Temple's inequality by Wick ordering in two dimensions

(a) A particle in two dimensions has H = −∇² + V with V = x⁴/10 + x²y²/5 + 2y⁴ + y² (ħ²/2m = 1). E₀ is its lowest energy. Enclose E₀ from the mean and variance of H in a Gaussian.
(b) As in (a), with V = x⁴/10 + x²y²/5 + 2y⁴ + x² + y².
(c) As in (a), with V = x⁴/10 + x²y²/5 + 2y⁴ + 4x² + y².

Bounds are rounded outwards (lower ones down, upper ones up), and energy variances are rounded up. Gaps and percentages come from the rounded numbers as printed.

(a) The ground state is unchanged by every reversal of coordinates that keeps V; let E₁ be the next such level. With V₀ = 4x²/9 + 25y²/9,
  V − V₀ = (1/10)(x² + y² − 20/9)² + (19/10)(y² − 20/57)² − 1120/1539
V₀'s first such excited state is the one that grows as x² times its Gaussian, at 2/3 + 5/3 + 4/3 + 4/3 = 5, so E₁ ≥ 5 − 1120/1539 > 21/5 = ρ. If E₁ ≥ ρ, then (H − E₀)(H − ρ) ≥ 0, so a state of mean energy η < ρ and variance σ² gives Temple's bounds η − σ²/(ρ − η) ≤ E₀ ≤ η.

If a Gaussian φ² gives x the variance α, the Wick powers :x²: = x² − α, :x³: = x³ − 3αx and :x⁴: = x⁴ − 6αx² + 3α² are orthogonal, with ⟨(:xⁿ:)²⟩ = n!αⁿ. Mixed powers are their products. In them, the constant term of Hφ/φ is η and the rest gives σ².

Take φ = e^(−x²/2 − y²), with variances (1/2, 1/4). Then
  Hφ/φ = x⁴/10 + x²y²/5 + 2y⁴ − x² − 3y² + 3
    = (1/10):x⁴: + (1/5):x²y²: + 2:y⁴: − (13/20):x²: + (1/10):y²: + 89/40
  σ² = (1/10)²(3/2) + (1/5)²(1/16) + 2²(3/32) + (13/20)²(1/2) + (1/10)²(1/8) ≤ 0.605
with 62% of that from :y⁴:. So η = 89/40 and E₀ ≥ 89/40 − 0.605/(21/5 − 89/40) = 6063/3160 > 1.918.

Take φ = e^(−x²/3 − y²), with variances (3/4, 1/4). Then
  Hφ/φ = x⁴/10 + x²y²/5 + 2y⁴ − 4x²/9 − 3y² + 8/3
    = (1/10):x⁴: + (1/5):x²y²: + 2:y⁴: + (1/18):x²: + (3/20):y²: + 1039/480
  σ² = (1/10)²(243/32) + (1/5)²(9/64) + 2²(3/32) + (1/18)²(9/8) + (3/20)²(1/8) ≤ 0.463
with 81% of that from :y⁴:. So η = 1039/480 and E₀ ≥ 1039/480 − 0.463/(21/5 − 1039/480) > 1.937.

So 1.937 ≤ E₀ ≤ 2.165, a gap of 11% of the zero-point energy. Numerically (uncertified) E₀ ≈ 2.1383. On the same scale the lower bounds 1.918 and 1.937 miss it by 10% and 9.4%, and the upper bounds 2.225 and 2.165 by 4.1% and 1.2%.

(b) With V₀ = 16x²/9 + 25y²/9,
  V − V₀ = (1/10)(x² + y² − 35/9)² + (19/10)(y² − 5/19)² − 2530/1539
V₀'s first such excited state is the one that grows as x² times its Gaussian, at 4/3 + 5/3 + 8/3 + 8/3 = 25/3, so E₁ ≥ 25/3 − 2530/1539 > 33/5 = ρ.

Take φ = e^(−x²/2 − y²), with variances (1/2, 1/4). Then
  Hφ/φ = x⁴/10 + x²y²/5 + 2y⁴ − 3y² + 3
    = (1/10):x⁴: + (1/5):x²y²: + 2:y⁴: + (7/20):x²: + (1/10):y²: + 109/40
  σ² = (1/10)²(3/2) + (1/5)²(1/16) + 2²(3/32) + (7/20)²(1/2) + (1/10)²(1/8) ≤ 0.455
with 82% of that from :y⁴:. So η = 109/40 and E₀ ≥ 109/40 − 0.455/(33/5 − 109/40) = 16167/6200 > 2.607.

So 2.607 ≤ E₀ ≤ 2.725, a gap of 4.4% of the zero-point energy. Numerically (uncertified) E₀ ≈ 2.6953. On the same scale the lower bound misses it by 3.3%, and the upper by 1.1%.

(c) With V₀ = 4x² + 4y²,
  V − V₀ = (1/10)(x² + y²)² + (19/10)(y² − 15/19)² − 45/38
V₀'s first such excited state is the one that grows as x² times its Gaussian, at 2 + 2 + 4 + 4 = 12, so E₁ ≥ 12 − 45/38 > 54/5 = ρ.

Take φ = e^(−x² − y²), with variances (1/4, 1/4). Then
  Hφ/φ = x⁴/10 + x²y²/5 + 2y⁴ − 3y² + 4
    = (1/10):x⁴: + (1/5):x²y²: + 2:y⁴: + (1/5):x²: + (1/20):y²: + 117/32
  σ² = (1/10)²(3/32) + (1/5)²(1/64) + 2²(3/32) + (1/5)²(1/8) + (1/20)²(1/8) ≤ 0.382
with 98% of that from :y⁴:. So η = 117/32 and E₀ ≥ 117/32 − 0.382/(54/5 − 117/32) > 3.602.

So 3.602 ≤ E₀ ≤ 3.657, a gap of 1.5% of the zero-point energy. Numerically (uncertified) E₀ ≈ 3.6384. On the same scale the lower bound misses it by 1.0%, and the upper by 0.51%.